Quantum Max Cut on a graph with 6 vertices and 9 edges

On 6 qubits, hᵢⱼ = (1 − SWAPᵢⱼ)/2 projects on a singlet. Bound the top eigenvalue λ of Σ hᵢⱼ over the 9 edges 1–2, 1–4, 2–3, 2–5, 2–6, 3–4, 4–5, 4–6, 5–6.

Bounds are rounded outwards (lower ones down, upper ones up). Percentages come from the printed bounds, and the share of λ that the matching achieves is rounded down.

Any state's score bounds λ from below. A maximum cut, {1,3,5,6} | {2,4}, misses 5–6, and scores 8/2 as a product state. Singlets on the matching 1–4, 2–3, 5–6 leave 1/4 on the other edges, and score 3 + 6/4 = 4.5.

From above, a star of d edges has Σh ≤ (d+1)/2, so the positive parts of 2⟨h⟩ − 1 form a fractional matching. Its dual, yᵢ + yⱼ ≥ 1 with y = 1 on {2,4,5} (0 elsewhere), gives λ ≤ (9 + 3)/2 = 6.

Squares of Hermitian operators are nonnegative, and expand by h² = h and {hᵢⱼ, hᵢₖ} = (hᵢⱼ + hᵢₖ − hⱼₖ)/2. Images are under the 8 symmetries generated by (1 3), (5 6) and (2 4).
  (4 − 2(h₁₂ + h₂₃) − (h₂₅ + h₂₆))² = 16 − 8(h₁₂ + h₂₃) − 4.5(h₂₅ + h₂₆) − 2h₁₃ − (h₁₅ + h₁₆ + h₃₅ + h₃₆) − 0.5h₅₆, weight 12, 2 images
  (3 − 2(h₂₅ + h₂₆ + h₅₆))² = 9 − 6(h₂₅ + h₂₆ + h₅₆), weight 7, 2 images
The weighted sum is ≥ 0, with constant 2×12×16 + 2×7×9 = 510. Dropping non-edges, each coefficient of −h should reach 96:
  1–2, 1–4, 2–3, 3–4: 12×8 = 96
  2–5, 2–6, 4–5, 4–6: 12×4.5 + 7×6 = 96
  5–6: 2×12×0.5 + 2×7×6 = 96
So λ ≤ 510/96 = 5.3125.

Diagonalization certifies 4.99999 ≤ λ ≤ 5.00001. Measured from the lower end, the stars are 20% off and these squares 6.3%. At level k of a hierarchy, a semidefinite program finds the best sum of squares of degree-k polynomials in Paulis or swaps:
  Pauli level 1 (6 moments): λ ≤ 7.5001, 50% off
  swap level 1 (18 moments): λ ≤ 5.0322, 0.64% off
  Pauli level 2 (18 moments): λ ≤ 5.0123, 0.25% off
  swap level 2 (23 moments): λ ≤ 5.00001, <0.001% off

Uncertified ⟨h⟩ at swap level 1 (in brackets, one of several top eigenstates, symmetrized), for one edge of each symmetry class: 0.68 (0.75) on 1–2, 0.48 (0.25) on 2–5, 0.39 (1.00) on 5–6.

Total spin 3 scores 0. For each lower total spin S, the top eigenvalue, and its bound from swap level 1 with ⟨hS²⟩ = S(S+1)⟨h⟩ imposed:
  S = 2, irrep [5,1], dimension 6 − 1 = 5: 3; bound 3.001
  S = 1, irrep [4,2], dimension 15 − 6 = 9: 5; bound 5.001
  S = 0, irrep [3,3], dimension 20 − 15 = 5: 5; bound 5.001
Only S = 0 and 1 have bounds reaching λ.

By the printed squares alone, the matching achieves 4.5/5.3125 ≥ 84.7% of λ.